Weighted cluster bounds for the t–J model on the distorted diamond chain at n = 8/9

Spin-½ electrons move on an infinite one-dimensional lattice with sites A, B and C in each cell, and the operators c are projected so that no site is doubly occupied. Each cell's bonds, with the far end's cell offset in brackets, are of two types:
  α (strong sides): A–B, C–A(1), with t = 1, J = 0.2
  β (weak sides): A–C, B–A(1), with t = 0.5, J = 0.05
Coordination numbers are 4 for A, and 2 for B and C.

  H = Σ_bonds [−t T_ij + J(S_i·S_j − (1/4) n_i n_j)],

with T_ij = Σ_σ (c†_iσ c_jσ + h.c.), n_i = n_i↑ + n_i↓ and S_i the spin at i. There are n = 8/9 electrons per site, or 8/3 per cell, and e is the ground-state energy per site. How well do clusters of 2 to 10 sites bound e from below?

Bounds are rounded outwards (lower ones down, upper ones up), and levels are rounded down unless marked “about”. Unless stated otherwise, gaps and percentages come from the printed numbers.

Single bonds. Sharing each site's terms equally among its bonds writes H − μ Σ n_i, with μ = 2.2, as a sum of two-site operators h.
  α, 2 per cell (1 = A, 2 = B): h = −T_12 + 0.2 S_1·S_2 − 0.05 n_1 n_2 − 0.55 n_1 − 1.1 n_2. With N = 0 to 2 electrons the lowest levels are 0, −0.825 − 0.025√1721 ≥ −1.8622 and −1.85.
  β, 2 per cell (1 = A, 2 = C): h = −0.5 T_12 + 0.05 S_1·S_2 − 0.0125 n_1 n_2 − 0.55 n_1 − 1.1 n_2. The levels are 0, −0.825 − 0.025√521 ≥ −1.3957 and −1.7.
A cell has ⟨Σ n_i⟩ = 8/3, so e ≥ [2 × (−1.8622) + 2 × (−1.7) + 2.2 × 8/3]/3 ≥ −0.4193.

Upper bounds come from trial states. Uncorrelated sites, filled at random, have energy −8/243. A Fermi sea with one fixed spin direction on each site in a tripled cell (a net spin of 0.33 per site, densities that differ by up to 0.25 on equivalent sites) gives e ≤ −0.23487. Matrix-product states of bond dimension 16, 40 and 100 give e ≤ −0.28720, −0.28770 and −0.28777. A gap is the distance from a lower bound to −0.28777, relative to the energy −8/243 + 0.28777 ≈ 0.25485 gained over the uncorrelated sites.

Anderson's clusters. Averaging a ground state over the lattice's symmetries keeps its energy and gives equivalent terms equal means. The equivalent sites are B ~ C. So if a cluster operator h has the same total coefficient, for each type of term, as one cell of H − μ Σ n_i, then 3e − (8/3)μ = ⟨h⟩, which is at least the lowest level λ of h over all sectors of particle number and Sᶻ. Each bound has its own best μ, and a cluster's means refer to a mixture of the lowest states of h with the right density. The table gives the lower bound on e when each total is shared equally, and when the shares are optimized. Sites are named by position, so B1 is site B of cell 1.
row | sites | shape | bonds | largest sector | equal weights | optimized | gap | seconds
(a) | A0 B0 C0 | path | 1α 1β | 6 | −0.35354 | −0.34562 | 23% | <0.1
(b) | A0 B0 A1 | path | 1α 1β | 6 | −0.35200 | −0.34729 | 23% | <0.1
(c) | A0 B0 C0 A1 | 4-ring | 2α 2β | 12 | −0.31374 | −0.31374 | 10% | <0.1
(d) | A0 B0 C0 A1 B1 | 4-ring, one dangling site | 3α 2β | 30 | −0.31099 | −0.30232 | 5.7% | 0.1
(e) | C0 A1 B1 C1 A2 B2 | 4-ring, two dangling sites | 4α 2β | 90 | −0.31564 | −0.30009 | 4.8% | <0.1
(f) | A0 B0 C0 A1 B1 C1 | 4-ring, two dangling sites | 3α 3β | 90 | −0.32772 | −0.30086 | 5.1% | 0.2
(g) | A0 B0 C0 A1 B1 C1 A2 | two 4-rings | 4α 4β | 210 | −0.31794 | −0.29693 | 3.6% | 0.3
(h) | A0 B0 C0 A1 B1 C1 A2 B2 | two 4-rings, one dangling site | 5α 4β | 560 | −0.31290 | −0.29628 | 3.3% | 1
(i) | C0 A1 B1 C1 A2 B2 C2 A3 B3 | two 4-rings, two dangling sites | 6α 4β | 1680 | −0.31133 | −0.29598 | 3.2% | 1
(j) | A0 B0 C0 A1 B1 C1 A2 B2 C2 | two 4-rings, two dangling sites | 5α 5β | 1680 | −0.32127 | −0.29587 | 3.2% | 4
(k) | A0 B0 C0 A1 B1 C1 A2 B2 C2 A3 | three 4-rings | 6α 6β | 4200 | −0.31179 | −0.29268 | 1.9% | 6
With equal weights (e), (f), (g), (h), (i), (j) and (k) each lose to some smaller cluster. Optimized, (d) with 5 sites beats every equal-weight row.

Number the sites as listed, from 1. Row (a) has bonds α 12, β 13. Its optimized weights, at μ = 1.82, round to
  h = −2 T_12 − T_13 + 0.4 S_1·S_2 + 0.1 S_1·S_3 − 0.1 n_1 n_2 − 0.025 n_1 n_3 − 1.82 n_1 − 2.34 n_2 − 1.3 n_3.
With 0, 1, 2, … electrons the lowest levels are about 0.00, −4.25, −5.890, −5.890. The proved minimum gives e ≥ [−5.89028 + 1.82 × 8/3]/3 ≥ −0.34565. A separate certificate, not shown, has less rounded coefficients, and its own minimum over all particle numbers gives −0.34562.

Row (d) has bonds α 12 34 45, β 13 24. Its optimized weights, at μ = 1.6, round to
  h = −0.92 T_12 − 0.73 T_34 − 0.35 T_45 − 0.41 T_13 − 0.59 T_24 + 0.11 S_1·S_2 + 0.19 S_3·S_4 + 0.1 S_4·S_5 + 0.11 S_1·S_3 − 0.01 S_2·S_4 − 0.17 n_1 n_2 − 0.21 n_3 n_4 + 0.28 n_4 n_5 + 0.065 n_1 n_3 − 0.09 n_2 n_4 − 0.67 n_1 − 0.93 n_4 − 1.45 n_2 − 1.12 n_3 − 0.63 n_5.
The levels are about 0.00, −2.46, −4.19, −4.93, −5.176, −5.172. The proved minimum gives e ≥ [−5.17564 + 1.6 × 8/3]/3 ≥ −0.30300. A separate certificate with less rounded coefficients gives −0.30232.

Row (e) has bonds α 12 23 45 56, β 24 35. Its optimized weights, at μ = 1.6, round to
  h = −0.45(T_12 + T_56)/2 − 1.55(T_23 + T_45)/2 − (T_24 + T_35)/2 + 0.1(S_1·S_2 + S_5·S_6)/2 + 0.3(S_2·S_3 + S_4·S_5)/2 + 0.1(S_2·S_4 + S_3·S_5)/2 + 0.55(n_1 n_2 + n_5 n_6)/2 − 0.65(n_2 n_3 + n_4 n_5)/2 − 0.025(n_2 n_4 + n_3 n_5)/2 − 1.6(n_2 + n_5)/2 − (n_1 + n_6)/2 − 2.2(n_3 + n_4)/2.
The levels are about 0.00, −2.25, −3.89, −4.55, −5.03, −5.168, −5.165. The proved minimum gives e ≥ [−5.16775 + 1.6 × 8/3]/3 ≥ −0.30037. A separate certificate with less rounded coefficients gives −0.30009.

Row (i) has bonds α 12 23 45 56 78 89, β 24 35 57 68. In its certificate, at μ = 1.58, h is the sum over rows of the coefficient times the average of the operators.
operators | equal share | mean at equal shares (uncertified) | optimized coefficient, rounded
T_ij on α bonds, total −2:
  T_12, T_89 | 1/3 | 0.10 | −0.12
  T_23, T_78 | 1/3 | 0.19 | −0.88
  T_45, T_56 | 1/3 | 0.38 | −1
T_ij on β bonds, total −1:
  T_24, T_68 | 1/2 | 0.20 | −0.43
  T_35, T_57 | 1/2 | 0.33 | −0.57
S_i·S_j on α bonds, total 0.4:
  S_1·S_2, S_8·S_9 | 1/3 | −0.61 | 0.03
  S_2·S_3, S_7·S_8 | 1/3 | −0.15 | 0.1
  S_4·S_5, S_5·S_6 | 1/3 | −0.18 | 0.27
n_i n_j on α bonds, total −0.1:
  n_1 n_2, n_8 n_9 | 1/3 | 0.88 | 0.47
  n_2 n_3, n_7 n_8 | 1/3 | 0.80 | −0.28
  n_4 n_5, n_5 n_6 | 1/3 | 0.58 | −0.29
S_i·S_j on β bonds, total 0.1:
  S_2·S_4, S_6·S_8 | 1/2 | −0.03 | 0.07
  S_3·S_5, S_5·S_7 | 1/2 | −0.09 | 0.03
n_i n_j on β bonds, total −0.025:
  n_2 n_4, n_6 n_8 | 1/2 | 0.77 | 0.01
  n_3 n_5, n_5 n_7 | 1/2 | 0.61 | −0.035
n_i on A, total −1.58:
  n_2, n_8 | 2/3 | 0.90 | −1.02
  n_5 | 1/3 | 0.72 | −0.56
n_i on B and C, total −3.16:
  n_1, n_9 | 1/3 | 0.98 | −0.56
  n_3, n_7 | 1/3 | 0.90 | −1.31
  n_4, n_6 | 1/3 | 0.87 | −1.29
The levels are about 0.00, −1.52, −2.71, −3.65, −4.38, −4.69, −4.96, −5.081, −5.102, −5.088. The proved minimum gives e ≥ [−5.10157 + 1.58 × 8/3]/3 ≥ −0.29608. A separate certificate with less rounded coefficients gives −0.29598. Equal weights let ⟨S_2·S_3⟩ exceed ⟨S_1·S_2⟩ by 0.46, and the optimum brings both to about −0.33.

Reweighting (i) gains 0.01535, or 65% of its gap at equal weights. By the unrounded bounds of separate runs, reweighting only S_i·S_j gives 70% of that gain, only n_i n_j gives 68%, only n_i gives 68% and only T_ij gives 62%. Reweighting all but S_i·S_j gives 74%, all but n_i n_j gives over 99%, all but n_i gives over 99% and all but T_ij gives 90%.

The gap 0.00821 of (i) splits among the terms of H by the difference of their uncertified means:
term | coefficient per site | mean in the bound | in the best trial state | part of the gap
T_ij on α bonds | −2/3 | 0.2276 | 0.2254 | 0.0015
T_ij on β bonds | −1/3 | 0.2009 | 0.1819 | 0.0063
S_i·S_j on α bonds | 2/15 | −0.3333 | −0.3287 | 0.0006
n_i n_j on α bonds | −1/30 | 0.7535 | 0.7536 | −0.000003
S_i·S_j on β bonds | 1/30 | −0.0438 | −0.0494 | −0.0002
n_i n_j on β bonds | −1/120 | 0.7535 | 0.7549 | −0.00001

Result: −0.29268 ≤ e ≤ −0.28777, a gap of 1.9%. The lower bound comes from row (k), by a separate certificate that is not shown. The best mean-field energy found, −0.23487, is too high by 0.05290 to 0.05781.